The order of the low levels of CH₂⁶⁺ (line, R = 1.5 bohr)

Two electrons move in the continuum around fixed nuclei: C, H(1) and H(2) lie on a line in that order, with spacing R, where R = 1.5. In atomic units Ĥ = h₁ + h₂ + 1/r₁₂, with h = −∇²/2 − 6/r_C − 1/r_H(1) − 1/r_H(2). Energies omit the nuclear repulsion, 1/1.5 + 6/1.5 + 6/3 ≈ 6.667. The point group is C∞v, of whose rotations about the z axis only multiples of 45° are used to sort the states. Levels are numbered 1¹Σ⁺, 2¹Σ⁺, … in each sector. How much of their order can be proved?

Bounds are rounded outwards (lower ones down, upper ones up). Gaps come from the printed numbers.

The states of h below −1.42 are counted by the eigenvalues above 1 of its Birman–Schwinger kernel. Expanding that in 1950 Sturmians, with a bound on the rest, shows that eigenvalue number 33 is at most 0.983, so there are only 32: 12×σ + 6×π + 3×δ + φ. Gaussian orbitals |i⟩ approximate those, and 3×π + 6×σ + δ more allow for correlation. Bounds on their residuals prove h ≥ Σ eᵢ|i⟩⟨i| − 1.42(1 − P), where P projects on all 46. These are the main ones used below, with their radius about the centre of charge, their mean inverse distance from each kind of centre (which shows where they sit) and their e:

orbital | √⟨r²⟩ | ⟨1/r_C⟩ | ⟨1/r_H(1)⟩ | ⟨1/r_H(2)⟩ | e
1σ | 0.630 | 6.00 | 0.67 | 0.33 | −19.007
2σ | 0.833 | 1.40 | 1.10 | 0.43 | −5.904
1π | 1.04 | 1.51 | 0.64 | 0.33 | −5.458
3σ | 1.35 | 1.53 | 0.50 | 0.29 | −5.279
4σ | 1.5 | 0.78 | 1.35 | 0.74 | −3.826
2π | 1.6 | 0.71 | 0.75 | 0.44 | −3.089
5σ | 2.0 | 0.65 | 0.67 | 0.47 | −2.908
1δ | 1.8 | 0.71 | 0.52 | 0.32 | −2.809
6σ | 2.4 | 0.56 | 0.68 | 1.08 | −2.584

Without repulsion a configuration has its bare energy, the sum of its e. A state with an electron outside P is only known to lie above −19.007 − 1.42 = −20.427, a ceiling on every bound from these orbitals. Bazley's projection restores part of the repulsion: by Cauchy–Schwarz, 1/r₁₂ is at least the operator that is (Q r₁₂ Q)⁻¹ on a set Q of configurations and 0 elsewhere, so that replacement lowers every level. Here Q holds all 2116 products, and the true Ĥ in the same space gives upper bounds (58 s). Each gap is relative to the level's distance below the one-electron ion at −19.001.

level | leading configuration (uncertified) | its bare energy | lower | upper | gap
1¹Σ⁺ | (1σ)² 99% | −19.007 − 19.007 = −38.014 | −34.657 | −34.399 | 1.7%
1³Σ⁺ | 1σ 2σ 95% | −19.007 − 5.904 = −24.911 | −23.804 | −23.788 | 0.33%
2¹Σ⁺ | 1σ 2σ 93% | −19.007 − 5.904 = −24.911 | −23.691 | −23.653 | 0.82%
1³Π | 1σ 1π 97% | −19.007 − 5.458 = −24.465 | −23.187 | −23.167 | 0.48%
2³Σ⁺ | 1σ 3σ 96% | −19.007 − 5.279 = −24.286 | −23.106 | −23.088 | 0.44%
1¹Π | 1σ 1π 95% | −19.007 − 5.458 = −24.465 | −23.075 | −23.033 | 1.0%
3¹Σ⁺ | 1σ 3σ 95% | −19.007 − 5.279 = −24.286 | −22.962 | −22.914 | 1.2%
3³Σ⁺ | 1σ 4σ 92% | −19.007 − 3.826 = −22.833 | −22.149 | −22.131 | 0.58%
4¹Σ⁺ | 1σ 4σ 88% | −19.007 − 3.826 = −22.833 | −22.103 | −22.073 | 0.98%
2³Π | 1σ 2π 94% | −19.007 − 3.089 = −22.096 | −21.454 | −21.429 | 1.0%
2¹Π | 1σ 2π 93% | −19.007 − 3.089 = −22.096 | −21.440 | −21.410 | 1.2%
4³Σ⁺ | 1σ 5σ 93% | −19.007 − 2.908 = −21.915 | −21.337 | −21.313 | 1.0%
5¹Σ⁺ | 1σ 5σ 92% | −19.007 − 2.908 = −21.915 | −21.331 | −21.305 | 1.1%
1³Δ | 1σ 1δ 95% | −19.007 − 2.809 = −21.816 | −21.172 | −21.146 | 1.2%
1¹Δ | 1σ 1δ 95% | −19.007 − 2.809 = −21.816 | −21.171 | −21.145 | 1.2%
5³Σ⁺ | 1σ 6σ 87% | −19.007 − 2.584 = −21.591 | −21.092 | −21.068 | 1.2%

The same calculation puts every other level at −21.054 or above, so exactly 5·1 + 3·2 + 5·3 + 3·6 = 44 states lie lower, counting each level's spin and spatial degeneracy. The proved order is 1¹Σ⁺ < 1³Σ⁺ < 2¹Σ⁺ < 1³Π < 2³Σ⁺ < 1¹Π < 3¹Σ⁺ < 3³Σ⁺ < 4¹Σ⁺ < {2³Π, 2¹Π} < {4³Σ⁺, 5¹Σ⁺} < {1³Δ, 1¹Δ} < 5³Σ⁺, with overlapping enclosures in braces. Repulsion puts 2³Σ⁺ below 1¹Π, although 1σ 3σ starts 0.179 above 1σ 1π.

Separate Temple–Lehmann bounds with correlated Gaussians narrow 1¹Σ⁺ to [−34.4077560, −34.4077094], 1³Σ⁺ to [−23.79057, −23.78937] and 1³Π to [−23.17049, −23.16887].

Where one configuration makes up at least half of both a triplet and a singlet of the same symmetry, the best of these enclosures test Hund's rule. The means are those of the pure configuration in each spin:

configuration | levels | ⟨r₁₂⟩ | ⟨1/r₁₂⟩ | singlet − triplet | lower level
1σ 2σ | 1³Σ⁺, 2¹Σ⁺ | 1.01, 0.983 | 1.20, 1.40 | [0.09837, 0.13757] | triplet
1σ 1π | 1³Π, 1¹Π | 0.889, 0.843 | 1.36, 1.57 | [0.09387, 0.13749] | triplet
1σ 3σ | 2³Σ⁺, 3¹Σ⁺ | 0.968, 0.940 | 1.24, 1.49 | [0.126, 0.192] | triplet
1σ 4σ | 3³Σ⁺, 4¹Σ⁺ | 1.81, 1.80 | 0.717, 0.784 | [0.028, 0.076] | triplet
1σ 2π | 2³Π, 2¹Π | 1.75, 1.75 | 0.693, 0.717 | [−0.011, 0.044] | undecided
1σ 5σ | 4³Σ⁺, 5¹Σ⁺ | 1.98, 1.98 | 0.624, 0.640 | [−0.018, 0.032] | undecided
1σ 1δ | 1³Δ, 1¹Δ | 1.66, 1.66 | 0.703, 0.707 | [−0.025, 0.027] | undecided